Extended Bose–Hubbard model on the honeycomb bilayer at fixed chemical potential: moment bootstrap

Each site of the infinite honeycomb bilayer (one layer directly above the other) holds any number of bosons, n = b†b. A site has 3 in-plane bonds and 1 interlayer bond.
H = −Σ_in-plane (b_i†b_j + h.c.) − ¼ Σ_interlayer (b_i†b_j + h.c.) + 4 Σ_in-plane n_i n_j + Σ_interlayer n_i n_j + 8 Σ n_i(n_i − 1) − 5 Σ n_i.
Bound e, the lowest energy per site over all particle numbers.

Bounds and proved ranges are rounded outwards (lower ends down, upper ends up). Gaps come from the rounded bounds.

For a first lower bound, dropping (b_i − b_j)†(b_i − b_j) ≥ 0 and n_i n_j ≥ 0 from every bond leaves 8n(n − 1) − (33/4)n on each site. For n = 0, 1, 2, … this convex function starts 0, −33/4, −1/2, 93/4, so e ≥ −33/4.

Trial states give the upper bounds −2.499 from a mean-field product with ⟨n⟩ = 0.00 to 1.00 and |⟨b⟩| = 0.00; −2.583 from a product of clusters of 4 sites.

The bootstrap works with the moments of a large periodic lattice's ground state, which stays a ground state when averaged over the space group, complex conjugation and the global phase. Let 1 be a neighbour of site 0 across an in-plane bond and 2 be a neighbour across an interlayer bond, and average over the choices. Then
e = −5⟨n⟩ + 8⟨b†²b²⟩ − 3⟨b₀†b₁⟩ − ¼⟨b₀†b₂⟩ + 6⟨n₀n₁⟩ + ½⟨n₀n₂⟩.
Minimizing this under constraints that the ground state obeys gives a lower bound. For any operators O, the matrix ⟨O†O′⟩ is positive (positivity), and ⟨[H, O]⟩ = 0 (stationarity). As no O can lower the energy, the matrix G(O, O′) = ½⟨O†[H, O′] + O′†[H, O]⟩ is positive too (stability). For example,
G(b, b) = 5⟨n⟩ − 16⟨b†²b²⟩ + 3⟨b₀†b₁⟩ + ¼⟨b₀†b₂⟩ − 12⟨n₀n₁⟩ − ⟨n₀n₂⟩
G(b†, b†) = −5 + 40⟨n⟩ + 16⟨b†²b²⟩ − 3⟨b₀†b₁⟩ − ¼⟨b₀†b₂⟩ + 12⟨n₀n₁⟩ + ⟨n₀n₂⟩
G(n, n) = 3⟨b₀†b₁⟩ + ¼⟨b₀†b₂⟩
G(b², b²) = −6⟨b†²b²⟩ − 32⟨b†³b³⟩ + 6⟨b₀†²b₀b₁⟩ + ½⟨b₀†²b₀b₂⟩ − 24⟨b₀†²b₁†b₀²b₁⟩ − 2⟨b₀†²b₂†b₀²b₂⟩
G(b†b², b†b²) = −11⟨b†²b²⟩ − 43⟨b†³b³⟩ − 16⟨b†⁴b⁴⟩ + 6⟨b₀†²b₀b₁⟩ + ½⟨b₀†²b₀b₂⟩ − 12⟨b₀†²b₁†b₀²b₁⟩ − ⟨b₀†²b₂†b₀²b₂⟩ + 3⟨b₀†³b₀²b₁⟩ + ¼⟨b₀†³b₀²b₂⟩ − 12⟨b₀†³b₁†b₀³b₁⟩ − ⟨b₀†³b₂†b₀³b₂⟩
G(b†², b†²) = 12 + 268⟨n⟩ + 198⟨b†²b²⟩ + 32⟨b†³b³⟩ − 12⟨b₀†b₁⟩ − ⟨b₀†b₂⟩ + 96⟨n₀n₁⟩ + 8⟨n₀n₂⟩ − 6⟨b₀†²b₀b₁⟩ − ½⟨b₀†²b₀b₂⟩ + 24⟨b₀†²b₁†b₀²b₁⟩ + 2⟨b₀†²b₂†b₀²b₂⟩
G(b, b†b²) = −11⟨b†²b²⟩ − 16⟨b†³b³⟩ + 3⟨b₀†²b₀b₁⟩ + ¼⟨b₀†²b₀b₂⟩ − 12⟨b₀†²b₁†b₀²b₁⟩ − ⟨b₀†²b₂†b₀²b₂⟩

The first rung is positivity for the operators 1, b₀², b₀³, and b, b† and n on site 0 and its 4 neighbours. Later rungs add stationarity and stability, which grow with the moments in use, and these groups of operators with their adjoints (not counting any that the first rung has):
hops (8 operators): b_i†b_j, n_j on bonds at site 0
far (48 operators): b within three steps
two-step (30 operators): b_i†b_k for two-step paths that contain site 0
cubics (42 operators): b_i, n_i b_i, n_i b_j, b_i†b_j² on the hops' bonds
pairs (17 operators): b_i², b_i b_j there
quartics (25 operators): b_i†²b_i², b_i†²b_i b_j, n_i n_j there
integers: ⟨O†(n₀ − m)(n₀ − m − 1)O′⟩ is positive, for m = 0…3 and O of degree 2 or less
Each dual certificate is checked in interval arithmetic. Its residual is controlled by a priori bounds ⟨b†ᵏbᵏ⟩ ≤ 1.6, 0.79, 0.28, 0.15, … for k = 1, 2, …, which follow from G(bᵏ, bᵏ) ≥ 0.

Each row keeps the earlier constraints. Where there was a choice, the first column shows the gap that each candidate would leave, and the best was taken. Gaps to −2.583 are relative to the size of the best trial state's hopping energy, which is 0.169.
gap if added | added | moments | largest matrix | e ≥ | gap | seconds (other candidates excluded)
– | first rung | 11 | 6 | −4.184 | 947% | 0.03
– | stationarity and stability | 27 | 6 | −4.184 | 947% | 0.03
hops 308%, far 947%, two-step 604%, cubics 231%, pairs 947%, quartics 947%, integers 947% | cubics | 80 | 26 | −2.973 | 231% | 0.08
hops 197%, far 221%, two-step 230%, pairs 228%, quartics 230%, integers 228% | hops | 127 | 26 | −2.916 | 197% | 0.1
far 189%, two-step 189%, pairs 195%, quartics 181%, integers 195% | quartics | 584 | 39 | −2.889 | 181% | 1
far 163%, two-step 157%, pairs 179%, integers 179% | two-step | 608 | 69 | −2.848 | 157% | 1
far 153%, pairs 156%, integers 154% | far | 1325 | 69 | −2.841 | 153% | 7
pairs 151%, integers 150% | integers | 1336 | 69 | −2.836 | 150% | 7
– | pairs | 1336 | 69 | −2.836 | 150% | 7
The last rung has 99 stationarity equations. Its gap is 208% without stability, 206% without hops, 175% without quartics, 158% without two-step, 158% without cubics, 154% without far, 151% without integers and still 150% without stationarity or without pairs.

Some optimal moments of the first and last rungs follow. They are uncertified, and quantities at an optimum use their unrounded values. Extremizing a moment on the last rung, with the energy held below the best trial state's, proves a range for it. A dash marks a first-rung moment that isn't in e, or a range that wasn't calculated.
moment | first rung | last rung | proved range
⟨n⟩ | 0.57 | 0.49 | 0.38 to 0.60
⟨b†²b²⟩ | 0.000 | 0.004 | −0.001 to 0.038
⟨b₀†b₁⟩ | 0.57 | 0.22 | 0.06 to 0.41
⟨b₀†b₂⟩ | 0.567 | 0.081 | –
⟨n₀n₁⟩ | 0.076 | 0.040 | –
⟨b†³b³⟩ | – | 0.00001 | –
At the last optimum, G(b, b†b²)² ≤ G(b, b) G(b†b², b†b²) reads 0.0185² ≤ 2.53 × 0.0153. The density is strictly between 0 and 1, which excludes a Mott insulator of integer filling. In all, −2.836 ≤ e ≤ −2.583.

With stationarity, stability, cubics, hops and quartics added, at other chemical potentials:
coefficient of Σ n | e ≥ | trial state's e | ⟨n⟩
3 | −0.051 | −0.002 | 0.009 to 0.24
−1 | −1.09 | −0.64 | 0.17 to 0.54
−9 | −5.16 | −4.58 | 0.45 to 0.84
−13 | −8.05 | −7.24 | 0.55 to 0.99